A Lovász matrix for the Majorana–Hubbard model on a graph of six sites and six bonds

The γᵢ are Hermitian, with γᵢγⱼ + γⱼγᵢ = 2δᵢⱼ, and act on 8 states, of both fermion parities. A string is a Hermitian product such as iγ₁γ₂, and squares to 1. Enclose the lowest eigenvalue E₀ of
  H = 3iγ₁γ₂ + 3iγ₂γ₃ + iγ₂γ₄ + 3iγ₃γ₅ + iγ₄γ₅ + 3iγ₅γ₆ + 3γ₂γ₃γ₄γ₅

Bounds are rounded outwards (lower ones down, upper ones up). Percentages come from the rounded numbers as printed.

These terms anticommute:
  iγ₁γ₂ with iγ₂γ₃, iγ₂γ₄, γ₂γ₃γ₄γ₅
  iγ₂γ₃ with iγ₂γ₄, iγ₃γ₅
  iγ₂γ₄ with iγ₄γ₅
  iγ₃γ₅ with iγ₄γ₅, iγ₅γ₆
  iγ₄γ₅ with iγ₅γ₆
  iγ₅γ₆ with γ₂γ₃γ₄γ₅
On any set of mutually anticommuting strings P, Σ⟨P⟩² ≤ 1, because the operator Σ⟨P⟩P has the mean Σ⟨P⟩² and squares to that same number. These inequalities can be added with weights. The weighted sets
  5 × {iγ₁γ₂, iγ₂γ₃, iγ₂γ₄}
  2 × {iγ₂γ₃, iγ₃γ₅}
  3 × {iγ₁γ₂, γ₂γ₃γ₄γ₅}
  5 × {iγ₃γ₅, iγ₄γ₅, iγ₅γ₆}
  3 × {iγ₅γ₆, γ₂γ₃γ₄γ₅}
add up to 8⟨iγ₁γ₂⟩² + 7⟨iγ₂γ₃⟩² + 5⟨iγ₂γ₄⟩² + 7⟨iγ₃γ₅⟩² + 5⟨iγ₄γ₅⟩² + 8⟨iγ₅γ₆⟩² + 6⟨γ₂γ₃γ₄γ₅⟩² ≤ 18. By Cauchy–Schwarz, with each squared coupling divided by its coefficient in that sum,
  ⟨H⟩² ≤ 18·(9/8 + 9/7 + 1/5 + 9/7 + 1/5 + 9/8 + 9/6) = 8469/70,
so E₀ ≥ −10.9994.

The strings iγ₃γ₅, iγ₅γ₆, γ₂γ₃γ₄γ₅, iγ₁γ₂, iγ₂γ₃ form an odd cycle in which only neighbours anticommute, so such sets need not be optimal. Write H = Σ hₖPₖ, in the order of H's terms. For a real symmetric N ⪰ 0, the operator Σ NₖₗPₖPₗ is a sum of squares, and the entries of anticommuting pairs drop out of it. With Nₖₗ = −3hₖhₗ for commuting pairs, take N =
  [30, 16, 12, −27, −9, −27, 5]
  [16, 37, 7, 5, −9, −27, −27]
  [12, 7, 12, −9, 4, −9, −9]
  [−27, 5, −9, 38, 7, 16, −27]
  [−9, −9, 4, 7, 12, 12, −9]
  [−27, −27, −9, 16, 12, 31, 6]
  [5, −27, −9, −27, −9, 6, 49]
It is positive semidefinite, since
  xᵀNx = (1/12)(12x₁ + 7x₂ + 12x₃ − 9x₄ + 4x₅ − 9x₆ − 9x₇)² + (1/18)(18x₁ + 9x₂ − 18x₄ − 13x₅ − 18x₆ + 14x₇)² + (1/414)(−87x₂ − 54x₄ + 23x₅ + 36x₆ + 74x₇)² + (1/26404)(−477x₂ − 373x₄ + 287x₆ + 627x₇)² + (1/77203)(334x₂ + 269x₄ − 356x₇)² + (2/23403)(29x₂ − 134x₇)² + (2/29)x₇².
All cross terms cancel in 3H² + Σ NₖₗPₖPₗ = 3·47 + 209. So H² ≤ 350/3 and E₀ ≥ −5√42/3 ≥ −10.8013.

For an upper bound, start from the uniform mixture with iγ₁γ₂ = iγ₅γ₆ = −1. With c = cos θ and s = sin θ, U = exp(iθG/2) has U†PU = cP + i·sPG if P anticommutes with G. Apply U in turn for
  G = iγ₁γ₃, c₁ = 21/29, s₁ = −20/29
  G = iγ₄γ₆, c₂ = 21/29, s₂ = 20/29
  G = iγ₃γ₆, c₃ = 12/13, s₃ = 5/13
  G = γ₁γ₃γ₄γ₅, c₄ = 24/25, s₄ = −7/25
Only products of the fixed strings have nonzero means in the starting state, so ⟨iγ₁γ₂⟩ = −c₁c₄ + s₁s₂c₃s₄ = −156408/273325, ⟨iγ₂γ₃⟩ = s₁c₃c₄ + c₁s₂s₄ = −41052/54665, ⟨iγ₂γ₄⟩ = −c₁c₂s₃s₄ = 3087/54665, ⟨iγ₃γ₅⟩ = −c₂s₃ = −105/377, ⟨iγ₄γ₅⟩ = −s₂ = −20/29, ⟨iγ₅γ₆⟩ = −c₂c₃c₄ = −6048/9425, ⟨γ₂γ₃γ₄γ₅⟩ = s₁s₂c₃c₄ + c₁s₄ = −170619/273325. This gives ⟨H⟩ = 3·(−156408/273325) + 3·(−41052/54665) + 3087/54665 + 3·(−105/377) − 20/29 + 3·(−6048/9425) + 3·(−170619/273325) ≤ −9.2361.

Hence −10.8013 ≤ E₀ ≤ −9.2361, a gap of 17% of the trial energy's depth below the spectrum's mean (at 0). Numerically (uncertified) E₀ ≈ −9.4340, so the lower bound has 87% of the slack.